Is there a gap in a qubit chain with the move 101 ↔ 110?

Each site of an infinite chain has the states |0⟩, |1⟩, and H = Σhᵢ, where hᵢ acts on 3 consecutive sites as P₁ + 2P₂, with orthogonal projectors on
P₁: 2|101⟩ + |110⟩
P₂: the span of |001⟩, |111⟩
Bound Δ, the infimum of the positive spectrum over all finite defects and domain walls between zero-energy states.

All bounds are rounded outwards (lower ones down, upper ones up). The percentage width comes from the printed bounds, as does the percentage after “at least”, which is rounded down.

The moves conserve the count N(1). Up to period 3, the repeating pattern on which no term acts is 0.

Upper bounds. H maps a finite defect in such patterns only to other shapes and positions of it, and any positive level among these is at least Δ. A search of hundreds of defects for low levels gave these examples:
- …000 10010011 000… and …000 100100101 000… form a closed class, which stays in place. On it 5H = [[31,2], [2,34]]. Here the lowest level is 6.
- …000 10011 000… and …000 100101 000… form a closed class, which stays in place. On it 5H = [[21,2], [2,24]]. Here the lowest level is 4.
- …000 1 000… cannot move. On it H = 2.

On 4 sites, h₁+h₂ splits the strings on which it acts into connected classes:
0001 (and 4 more with this spectrum): 2
0101 0110 (and 1 more with this spectrum): [[4,2], [2,1]]/5, eigenvalues 0, 1
1011 1101 1110: [[4,2,0], [2,5,2], [0,2,11]]/5, characteristic polynomial 25x³ − 100x² + 111x − 32, eigenvalues 0.451, 1.22, 2.33
1111: 4

On 5 sites, h₁+h₂+h₃ has these classes:
00001 (and 7 more with this spectrum): 2
00101 00110: [[14,2], [2,11]]/5, eigenvalues 2, 3
00111 (and 1 more with this spectrum): 4
01010 01100 (and 1 more with this spectrum): [[4,2], [2,1]]/5, eigenvalues 0, 1
01011 01101 01110: [[4,2,0], [2,5,2], [0,2,11]]/5, characteristic polynomial 25x³ − 100x² + 111x − 32, eigenvalues 0.451, 1.22, 2.33
10101 10110 11001 11010 11100: [[8,2,2,0,0], [2,5,0,2,0], [2,0,11,0,0], [0,2,0,5,2], [0,0,0,2,11]]/5, characteristic polynomial 625x⁵ − 5000x⁴ + 15150x³ − 21400x² + 13769x − 3096, eigenvalues 0.475, 1.12, 1.65, 2.33, …
10111 11011 11101 11110: [[14,2,0,0], [2,5,2,0], [0,2,15,2], [0,0,2,21]]/5, characteristic polynomial (x − 3)(25x³ − 200x² + 457x − 258), eigenvalues 0.842, 2.83, 3, 4.33
11111: 6

A short certificate, checked exactly, is M = 0.1{h₁,h₂} + 0.2{h₂,h₃} + 0.7{h₃,h₄} + 0.25{h₁,h₃} + 0.75{h₂,h₄} + {h₁,h₄} + ΣᵢΣ_P aᵢ(P) g(P) Pᵢ ≥ 0, where h = Σg(P) P:
projector | g | a₁, a₂, a₃, a₄ | g − Σa
P₁ | 1 | 0.05, 0.25, 0.19, −0.57 | 1.08
P₂ | 2 | 0.05, 0.15, 0.3, 0.42 | 1.08
The anticommutators have total weight 1 at each distance up to 3, as in H², and farther terms commute and have products ≥ 0. So the translates of M add up to at most H² − 1.08H, and Δ ≥ 1.08.

Lower bounds. Let εₘ be the least nonzero level of m consecutive terms with open ends. Terms more than 2 apart commute, so their products are ≥ 0, and ‖h‖ ≤ 2. Squaring the block and adding its translates, as Knabe did, then gives Δ ≥ (mεₘ − 2² × 2)/(m − 2), which no length below makes positive. More flexibly, a semidefinite program makes Σᵢⱼhᵢhⱼ/(m − |i − j|) − γΣhᵢ/m + Y⊗1 − 1⊗Y ≥ 0 on the block, where Y acts on the excited states of m − 1 terms, within each class of strings that they connect. Over all translates Y cancels and only distant products are missing, so H² ≥ γH and Δ ≥ γ.
m | largest matrix | εₘ ≥ | in the class of | unknowns in Y | γ | seconds
3 | 5 | 0.4506 | 01011 | 14 | 0.416 | 0.05
4 | 9 | 0.4749 | 010101 | 47 | 1.38 | 0.09
5 | 14 | 0.4749 | 0101010 | 138 | 1.70 | 0.2
6 | 28 | 0.4749 | 01010100 | 418 | 1.99999 | 0.4
7 | 48 | 0.4749 | 010101000 | – | not run | 0.06
8 | 90 | 0.4749 | 0101010000 | – | not run | 0.1
9 | 165 | 0.4749 | 01010100000 | – | not run | 0.2

What mattered at m = 6. Each version of that inequality is limited by a worst block state (uncertified), whose products at distance 0, 1, … add up to about the best γ, in units of its energy. With Y = 0 it has 22, 48, 28, 2, ≈0, ≈0% of its energy on successive terms (averaged over degenerate states), whereas Y forces equal shares.
version | % of its energy in the leading parts of h | products by distance | γ
Y = 0 | P₁: 86, P₂: 14 | 1.139, −0.698, −0.117, ≈0, ≈0, ≈0 | 0.324
no products beyond distance 2 | P₁: 87, P₂: 13 | 1.134, −0.450, 0.065 | 0.748
full | P₂: 100 | 2.000, ≈0, ≈0, ≈0, ≈0, ≈0 | 1.99999

So 1.99999 ≤ Δ ≤ 2, a width of under 0.001% of the upper bound. The level ε₉ ≤ 0.4750, with 21, 49, 29, 1, ≈0, ≈0, ≈0, ≈0, ≈0% of its energy on successive terms (averaged over its degenerate states), lies at least 76% below Δ: the ends put it inside the bulk gap.